Proving the ground-state spin of a seven-site cluster with eight bonds as a hopping varies

The seven sites have one orbital each, and the eight bonds are 1–2–…–7, 1–3 and 3–7. The Hamiltonian is H = −t Σ hᵢⱼ + U Σ nᵢ↑nᵢ↓ + V Σ (nᵢ − 1)(nⱼ − 1), where hᵢⱼ = Σσ (c†ᵢσ cⱼσ + h.c.) hops along a bond. Here t = 1, U = 4 and V = 2 on the bonds, so energies are in units of t.

Let H(λ) be this Hamiltonian with the hopping on 1–3 and 2–3 multiplied by λ. E(S) is the finite model's lowest energy with eight electrons and total spin S. Which spin is lowest at each point of 0.8 ≤ λ ≤ 1.6?

Lower bounds are rounded down, intervals where the spin is proved are rounded inwards, and those that contain a crossing outwards. Percentages come from the printed intervals.

Values on a grid prove nothing in between, but each E is a minimum of functions linear in λ, and so is concave. It therefore lies above the chord through any two lower bounds, between their points, and below the straight line ⟨H(λ)⟩ of any one trial state, whose slope is that state's hopping energy on the scaled bonds per unit λ. The lower bounds below come from verified Cholesky factorizations (the numbers of multiplets are 490 for S = 0 and 588 for S = 1; 0.8 s in all), and the lines from the lowest state at each point, rounded upwards.

λ | E(0) ≥ | line above E(0) | E(1) ≥ | line above E(1) | other spins ≥
0.8 | −2.9527 | −2.512 − 0.5507λ | −2.5387 | −1.2065 − 1.6651λ | −0.5308
1.17 | −3.2044 | −2.2563 − 0.8102λ | −3.2050 | −0.9498 − 1.9273λ | −1.2060
1.2 | −3.2290 | −2.2314 − 0.8313λ | −3.2631 | −0.9274 − 1.9463λ | −1.2651
1.6 | −3.8675 | −0.2097 − 2.286λ | −4.0877 | −0.6205 − 2.1669λ | −2.1060

The lines above E(1) from λ = 1.2 and 1.6 meet at λ ≈ 1.3912, at a height of −3.6351. The nearest rival chord, under E(0), is at −3.5342 there and clears both ends too, so S = 1 on that whole interval. Between λ = 0.8 and 1.17, the chord under E(1) minus the line −2.512 − 0.5507λ above E(0) goes from 0.41386 to −0.048681, which gives S = 0 from 0.8 up to 1.131. The points were chosen one at a time, each near the middle of a long stretch that was still open. Using every interval's chords and the lines from its two ends, they decide this much:

point added | proved | share of the range left open
0.8 and 1.6 | S = 0 on (0.8, 1.098); S = 1 on (1.385, 1.6) | 36%
1.2 | S = 0 on (0.8, 1.165); S = 1 on (1.173, 1.6) | 1.0%
1.17 | S = 0 on (0.8, 1.16922); S = 1 on (1.16973, 1.6) | 0.064%

The singlet and the triplet cross somewhere in 1.16922 ≤ λ ≤ 1.16973. At λ = 1.17 their lines' slopes are −0.8102 and −1.9273, so raising λ favours the triplet.